Barta's bound for the Heisenberg model on a polyhedron of 12 quadrilaterals and 1 hexagon

For 16 spins 1/2, H = Σ Sᵢ·Sⱼ over 27 bonds: the path 1–2–…–16, 1–4, 1–8, 2–7, 3–6, 4–15, 5–14, 6–11, 7–10, 9–12, 9–16, 11–14, 13–16. Bound the lowest energy E with total Sᶻ = 0, and the step from E to the lowest energy with Sᶻ = 1.

Bounds are rounded outwards (lower ones down, upper ones up) unless marked “about”. Errors and the step's range come from the printed bounds.

Rotating the sublattice {1,3,5,7,9,11,13,15} by π about z (Marshall) makes every exchange element −1/2, so E ≥ min Hψ/ψ for any ψ > 0 on the 12,870 configurations with 8 spins down. By Lieb–Mattis the ground state has spin (8 − 8)/2 = 0, so E is its energy. If a counts antiparallel bonds, ψ = 1 has Hψ/ψ = 6.75 − a. As a is at most 27 and averages 27×2×8×8/(16×15) = 72/5, −20.25 ≤ E ≤ −7.650.

Take ψ = tᵃ with t = 1.28. Exchanging an antiparallel bond's spins adds −½t^(the change in a) to the diagonal energy. The worst configuration at each a:
a | configurations | down spins of the worst | Hψ/ψ
27 | 2 | {1,3,5,7,9,11,13,15} | −6.75 − ½(6t⁻⁴ + 18t⁻⁵ + 3t⁻⁶) ≥ −10.828
23 | 12 | {1,3,5,7,9,11,12,15} | −4.75 − ½(t⁴ + t⁻¹ + 2t⁻² + 5t⁻³ + 4t⁻⁴ + 9t⁻⁵ + t⁻⁶) ≥ −10.454
22 | 46 | {1,3,5,7,9,10,13,15} | −4.25 − ½(t⁵ + t⁻¹ + 2t⁻² + 9t⁻³ + 5t⁻⁴ + 4t⁻⁵) ≥ −10.629
21 | 76 | {1,4,6,7,9,11,13,15} | −3.75 − ½(4t + 1 + 2t⁻¹ + 3t⁻² + 5t⁻³ + 2t⁻⁴ + 4t⁻⁵) ≥ −10.654
20 | 142 | {1,3,5,6,9,10,13,15} | −3.25 − ½(2t² + 2t + 1 + 3t⁻¹ + 3t⁻² + 5t⁻³ + 2t⁻⁴ + 2t⁻⁵) ≥ −10.612
19 | 326 | {1,3,5,7,9,10,13,14} | −2.75 − ½(2t³ + t² + 2 + 4t⁻¹ + t⁻² + 6t⁻³ + 3t⁻⁴) ≥ −10.524
18 | 666 | {2,4,6,8,9,11,12,15} | −2.25 − ½(t⁴ + t² + 4t + 1 + 3t⁻¹ + 2t⁻² + 4t⁻³ + 2t⁻⁴) ≥ −10.580
17 | 1118 | {1,4,6,7,10,12,13,15} | −1.75 − ½(8t + 4 + 4t⁻¹ + t⁻²) ≥ −10.738
16 | 1654 | {2,3,5,8,9,10,13,14} | −1.25 − ½(t³ + t² + 7t + 4 + 3t⁻¹) ≥ −10.770
15 | 2030 | {3,4,5,8,9,10,13,14} | −0.75 − ½(t³ + 2t² + 9t + 3) ≥ −10.697
14 | 2190 | {3,4,6,8,9,11,12,15} | −0.25 − ½(2t⁴ + 2t² + 8t + 2) ≥ −10.693
13 | 1926 | {1,2,4,10,11,12,14,15} | 0.25 − ½(t⁶ + 2t⁴ + 8t + 2) ≥ −10.754
12 | 1234 | {1,3,4,6,9,10,11,12} | 0.75 − ½(t⁶ + t⁴ + 3t³ + 2t² + 3t + 2) ≥ −10.496
11 | 820 | {1,2,5,6,11,12,13,14} | 1.25 − ½(3t⁵ + t⁴ + t³ + 2t² + 3t + 1) ≥ −10.354
10 | 386 | {5,6,7,8,10,11,14,15} | 1.75 − ½(4t⁵ + 2t³ + 2t² + 2t) ≥ −10.138
9 | 150 | {2,3,6,7,10,11,12,13} | 2.25 − ½(3t⁵ + 2t⁴ + 2t³ + t² + t) ≥ −9.145
8 | 72 | {2,3,6,7,9,10,11,12} | 2.75 − ½(t⁶ + 2t⁵ + 2t⁴ + 2t³ + t) ≥ −8.307
7 | 18 | {1,2,7…12} | 3.25 − ½(2t⁵ + 4t⁴ + t²) ≥ −6.374
5 | 2 | {1…8} | 4.25 − ½(t⁶ + 4t⁵) ≥ −4.821
So E ≥ −10.828. Raising t worsens the row a = 16, and lowering it a = 27. Numerically, those values of a hold 7.6% and 14% of the true state's weight.

For comparison, H is the sum of the stars of 3 and 4 bonds around {1,3,5,7,9,11,13,15}, with the minima −(3 + 2)/4 and −(4 + 2)/4, so E ≥ −5×1.25 − 3×1.5 = −10.75.

The eigenvector certifies −9.90594 ≤ E ≤ −9.90593. Barta's and Rayleigh's bounds, each optimized, with parameters counted after symmetry and errors relative to that upper end:
  tᵃ (1 parameter): −10.799 (9.0%) and −9.639 (2.7%)
  a factor per bond (14 parameters, 0.1 s): −10.708 (8.1%) and −9.672 (2.4%)
  + pairs at distance 2 (35 parameters, 0.4 s): −10.629 (7.3%) and −9.765 (1.4%)
  + all pairs (56 parameters, 3 s): −10.389 (4.9%) and −9.812 (0.95%)
Rayleigh's best t is about 1.366, and at its unrounded value Barta's bound is about −13.6.

With 7 spins down, such functions give [−9.973, −9.373]. So by them alone the singlet–triplet gap lies between −9.973 + 9.812 = −0.161 and −9.373 + 10.389 = 1.016, which doesn't even show its sign. That sector's eigenvector certifies [−9.41618, −9.41617], and the two eigenvectors narrow the difference to [0.48975, 0.48977].